Weighted clusters for the SU(3) Heisenberg model on a bond-depleted simple cubic lattice, J = (1, 1, 1)

SU(3) spins, each with three colours, sit on an infinite simple cubic lattice with 1/6 of its bonds removed. Its 3D cell has four sites (A, B1, B2, C), and C(−1,0,0) is C shifted by (−1,0,0) cells. Each cell's ten bonds form three symmetry classes:
class 1, J₁ = 1: A–C, A–C(−1,0,0), A–C(0,−1,0), A–C(−1,−1,0) (making sheets)
class 2, J₂ = 1: B1–B2, B1–B2(1,0,0), B1–B2(0,1,0), B1–B2(1,1,0) (making sheets)
class 3, J₃ = 1: A–B1, A–B2(0,0,−1) (making three-site paths)
H = Σ J Pᵢⱼ counts each bond once. Pᵢⱼ swaps two sites' colours. Bound the ground-state energy per site, e.

Bounds are rounded outwards (lower ones down, upper ones up). Gaps and percentages come from the printed numbers.

Let p₁, p₂, p₃ be the means of ⟨P⟩ over each class. Then e = p₁ + p₂ + 0.5 p₃. The contents of Young diagrams with at most three rows show 4p₁ ≥ −2 on a four-arm star (A, C, C(−1,0,0), C(0,−1,0), C(−1,−1,0)), 4p₂ + p₃ ≥ −2 on a five-arm star (B1, A, B2, B2(1,0,0), B2(0,1,0), B2(1,1,0)) and 4p₁ + 2p₃ ≥ −2 on a six-arm star (A, B1, C, B2(0,0,−1), C(−1,0,0), C(0,−1,0), C(−1,−1,0)). Multiplying by 0.125, 0.25 and 0.125 and summing gives e ≥ −1.0000.

Any state bounds e from above. These repeat a unit along the given cell vectors, perhaps with commuting or disjoint gates on top, so that interval arithmetic can evaluate them on the infinite lattice.
optimized unit | repeated by | e ≤
four unentangled spins | (1,0,0) (0,1,0) (0,0,1) | 10⁻⁶
two 10-site clusters | (1,2,1) (1,1,−1) (1,−1,0) | −0.3285
two 10-site clusters joined by six 3-site and one 2-site gate | (1,2,1) (1,1,−1) (1,−1,0) | −0.4377

For Anderson's cluster bound, spread one cell's total couplings, 4 for p₁, 4 for p₂ and 2 for p₃, over the matching terms in a cluster, to make an operator W. Averaged over its symmetry copies, ⟨W⟩ = 4e in the ground state, so e ≥ λ/4 for its lowest eigenvalue λ. The weights can be tuned, and other terms added with weights that cancel over equivalent places, since neither changes that average. These are four of 28 clusters tried with tuned weights, each the best trade-off of bound and simplicity in its size range, except III, picked as a weaker contrast:
I, a hexagon with one of its 17 neighbours: A, B1, B2, B1(−1,0,0), A(−1,0,0), C(−1,0,0), B2(0,1,0)
II, a class-3 bond with seven of its nine neighbours: A, B1, B2, B2(1,0,0), B2(0,1,0), B2(1,1,0), C(−1,0,0), C(0,−1,0), C(−1,−1,0)
III, a hexagon with two of its 19 neighbours and one further site: A, B1, B2, B1(−1,−1,0), A(−1,−1,0), C(−1,−1,0), B2(0,0,−1), B2(−1,−1,−1), B1(−1,−1,−1)
IV, B1 with its five neighbours and five further sites: B1, A, B2(0,0,−1), B2, B2(1,0,0), B2(0,1,0), B2(1,1,0), C, C(−1,0,0), C(0,−1,0), C(−1,−1,0)

The table has certified lower bounds on e, with the number of free weights in brackets. The gap is from a row's best bound to the best trial state's energy, relative to 1.2710, that state's depth below the infinite-temperature energy 5/6.
cluster | sites | bonds by class | equal weights | tuned weights | added pair terms | added three-site terms | gap | seconds
I | 7 | 2+4+2 | −1.5678 | −1.5678 (1) | −1.5064 (3) | −1.5059 (8) | 84% | 0.4
II | 9 | 3+4+1 | −1.1487 | −1.1487 (3) | −1.1487 (12) | −1.1487 (38) | 56% | 0.9
III | 9 | 2+4+4 | −1.9353 | none free | none free | none free | 118% | 0.1
IV | 11 | 4+4+2 | −0.9693 | −0.9581 (1) | −0.9580 (2) | not run | 41% | 7
On IV, tuned weights close 2.1% of the gap from −0.9693 and added pair terms 0.019%. The 7 sites of I beat the 9 of III by 0.4294.

Number the sites of IV from 1 to 11. Each row's terms share its weight evenly.
for | terms | equal weight | mean in a ground state of that W | tuned weight
p₁ | 2–8, 2–9, 2–10, 2–11 | 4 | −0.384 | 4
p₂ | 1–4, 1–5, 1–6, 1–7 | 4 | −0.486 | 4
p₃ | 1–2 | 1 | 0.010 | 1.4
p₃ | 2–3 | 1 | −0.406 | 0.6
Equal weights let p₃ be −0.406 on 2–3 but 0.010 on the equivalent 1–2. Tuning gives these two terms the weights 0.60 and 1.4, and both means become −0.076 in a mixture of the tuned W's lowest states. For the Young diagrams [4,4,3], [5,3,3], [5,4,2], [6,3,2], [7,2,2], W's lowest levels are −3.8327, −3.8312, −3.7899, −3.7739, −3.7526, and no other sector goes below the least of them. With these rounded weights, interval Cholesky factorization proves W ≥ −3.8328, so e ≥ −0.9582. The table's −0.9581 comes from a separate certificate, with the weights tuned to seven decimals.

The best lower bound is the table's entry for IV with added pair terms, whose certificate isn't printed. So −0.9580 ≤ e ≤ −0.4377, which is 0.4377 to 0.9580 below the unentangled state's 0.
uncertified mean | optimum of cluster IV | best trial state | difference × coefficient in e
p₁ | −0.4470 | −0.1903 | 0.2567
p₂ | −0.4728 | −0.1818 | 0.2910
p₃ | −0.0762 | −0.1313 | −0.0276
The last column adds up to 0.5201, which differs from cluster IV's gap of 0.5203 owing to rounding.

Retuning cluster II, without added terms, at other values of J₂ gives these bounds, beside its uncertified means:
J₂ | e ≥ | p₁ | p₂ | p₃
0.25 | −0.8265 | −0.50 | −0.34 | −0.48
0.5 | −0.9280 | −0.57 | −0.43 | −0.29
0.75 | −1.0367 | −0.59 | −0.44 | −0.23
1.25 | −1.2632 | −0.62 | −0.46 | −0.14
1.5 | −1.3795 | −0.62 | −0.47 | −0.11
2 | −1.6159 | −0.64 | −0.48 | −0.05
Used as a trial state at another J₂, the original ground state has energy e + (p₂)(J₂ − 1), which can't be below that row's bound. Since e ≤ −0.4377, J₂ = 0.25 gives p₂ ≤ (−0.8265 + 0.4377)/(−0.75) ≤ 0.519.